A local energy with a node for a cosine potential between two walls

(a) A particle on 0 < θ < π, with ψ = 0 at both ends, has H = −d²/dθ² + V with V = cos 2θ (ħ²/2m = 1). E₀ < E₁ < … are its levels. Bound the excited level E₁.
(b) As in (a), with V = 6 cos 2θ.
(c) As in (a), with V = 10 cos 2θ.

Bounds are rounded outwards (lower ones down, upper ones up). Gaps and percentages come from the rounded numbers as printed.

(a) Writing ψ = f(θ) sin θ turns H into −∇² + V on f, where ∇²f = f″ + 2f′ cot θ, with weight sin²θ, and V gains the constant 1. With c = cos θ ∈ [−1, 1] and the constant 1 included, V = 2c².

Let ξ = P exp(−∫W dθ) have one node in 0 < θ < π. States that vanish at ξ's node form a subspace of codimension one, on which Barta's argument works on each side, so E₁ ≥ inf U with U = Hξ/ξ = V + div W − W² + (2WP′ − ∇²P)/P and div W = W′ + 2W cot θ. W is chosen to cancel the pole, and primes mean d/dθ.

Take P = c and W = 0. Then
  2WP′ − ∇²P = 3c
  V + div W − W² = 2c²
  U = 2c² + 3
  U − 3 = 2c² ≥ 0
so E₁ ≥ 3.

Take P = c and W = −(c/3) sin θ. Then
  2WP′ − ∇²P = 11c/3 − 2c³/3 = (11/3 − 2c²/3)c
  V + div W − W² = c⁴/9 + 5c²/9 + 1/3
  U = c⁴/9 − c²/9 + 4
  U − 143/36 = c⁴/9 − c²/9 + 1/36 = (1/9)(c² − 1/2)² ≥ 0
so E₁ ≥ 143/36 > 3.9722.

Upper bound. The eigenvalues of H on any two-dimensional subspace, its Ritz values, lie above E₀ and E₁ in turn. Take φ = 1 and the orthogonal χ = c. Matrix elements are taken as (g, Hh) = ∫(g′h′ + Vgh). Averaging over the normalized measure, ⟨cⁿ⁺²⟩/⟨cⁿ⟩ = (n + 1)/(n + 4) and odd moments vanish, so ⟨c²⟩ = 1/4 and ⟨c⁴⟩ = 1/8. Then
  (φ, Hφ) = ⟨2c²⟩ = 1/2
  (φ, Hχ) = ⟨2c³⟩ = 0
  (χ, Hχ) = ⟨2c⁴ − c² + 1⟩ = 1/4 − 1/4 + 1 = 1
  ‖χ‖² = ⟨c²⟩ = 1/4
The Ritz values solve (E − 1/2)(E − 4) = 0, so E₀ ≤ 1/2 = 0.5 and E₁ ≤ 4.

So 3.9722 ≤ E₁ ≤ 4.0000, a gap of 0.79% of the spacing E₁ − E₀ (3.51). Numerically (uncertified) E₁ ≈ 3.97919. On the same scale the lower bounds 3.0000 and 3.9722 miss it by 28% and 0.20%, and the upper by 0.59%.

(b) With c = cos θ ∈ [−1, 1] and the constant 1 included, V = 12c² − 5.

Take P = c and W = 0. Then
  2WP′ − ∇²P = 3c
  V + div W − W² = 12c² − 5
  U = 12c² − 2
  U + 2 = 12c² ≥ 0
so E₁ ≥ −2.

Take P = c and W = −(7c/4) sin θ. Then
  2WP′ − ∇²P = 13c/2 − 7c³/2 = (13/2 − 7c²/2)c
  V + div W − W² = 49c⁴/16 + 31c²/16 − 13/4
  U = 49c⁴/16 − 25c²/16 + 13/4
  U − 61/20 = 49c⁴/16 − 25c²/16 + 1/5 = (49/16)(c² − 25/98)² + 11/15680 ≥ 0
so E₁ ≥ 61/20 = 3.05.

Upper bound. Take φ = 1 and the orthogonal χ = c. Averaging over the normalized measure, ⟨cⁿ⁺²⟩/⟨cⁿ⟩ = (n + 1)/(n + 4) and odd moments vanish, so ⟨c²⟩ = 1/4 and ⟨c⁴⟩ = 1/8. Then
  (φ, Hφ) = ⟨12c² − 5⟩ = 3 − 5 = −2
  (φ, Hχ) = ⟨12c³ − 5c⟩ = 0
  (χ, Hχ) = ⟨12c⁴ − 6c² + 1⟩ = 3/2 − 3/2 + 1 = 1
  ‖χ‖² = ⟨c²⟩ = 1/4
The Ritz values solve (E + 2)(E − 4) = 0, so E₀ ≤ −2 and E₁ ≤ 4.

So 3.05 ≤ E₁ ≤ 4.00, a gap of 16% of the spacing E₁ − E₀ (6.06). Numerically (uncertified) E₁ ≈ 3.277. On the same scale the lower bounds −2.00 and 3.05 miss it by 87% and 3.7%, and the upper by 12%.

(c) With c = cos θ ∈ [−1, 1] and the constant 1 included, V = 20c² − 9.

Take P = c and W = −3c sin θ. Then
  2WP′ − ∇²P = 9c − 6c³ = (9 − 6c²)c
  V + div W − W² = 9c⁴ − c² − 6
  U = 9c⁴ − 7c² + 3
  U − 59/36 = 9c⁴ − 7c² + 49/36 = 9(c² − 7/18)² ≥ 0
so E₁ ≥ 59/36 > 1.63.

Upper bound. Take φ = 1 and the orthogonal χ = c. Averaging over the normalized measure, ⟨cⁿ⁺²⟩/⟨cⁿ⟩ = (n + 1)/(n + 4) and odd moments vanish, so ⟨c²⟩ = 1/4 and ⟨c⁴⟩ = 1/8. Then
  (φ, Hφ) = ⟨20c² − 9⟩ = 5 − 9 = −4
  (φ, Hχ) = ⟨20c³ − 9c⟩ = 0
  (χ, Hχ) = ⟨20c⁴ − 10c² + 1⟩ = 5/2 − 5/2 + 1 = 1
  ‖χ‖² = ⟨c²⟩ = 1/4
The Ritz values solve (E + 4)(E − 4) = 0, so E₀ ≤ −4 and E₁ ≤ 4.

So 1.63 ≤ E₁ ≤ 4.00, a gap of 30% of the spacing E₁ − E₀ (7.89). Numerically (uncertified) E₁ ≈ 2.099. On the same scale the lower bound misses it by 5.9%, and the upper by 24%.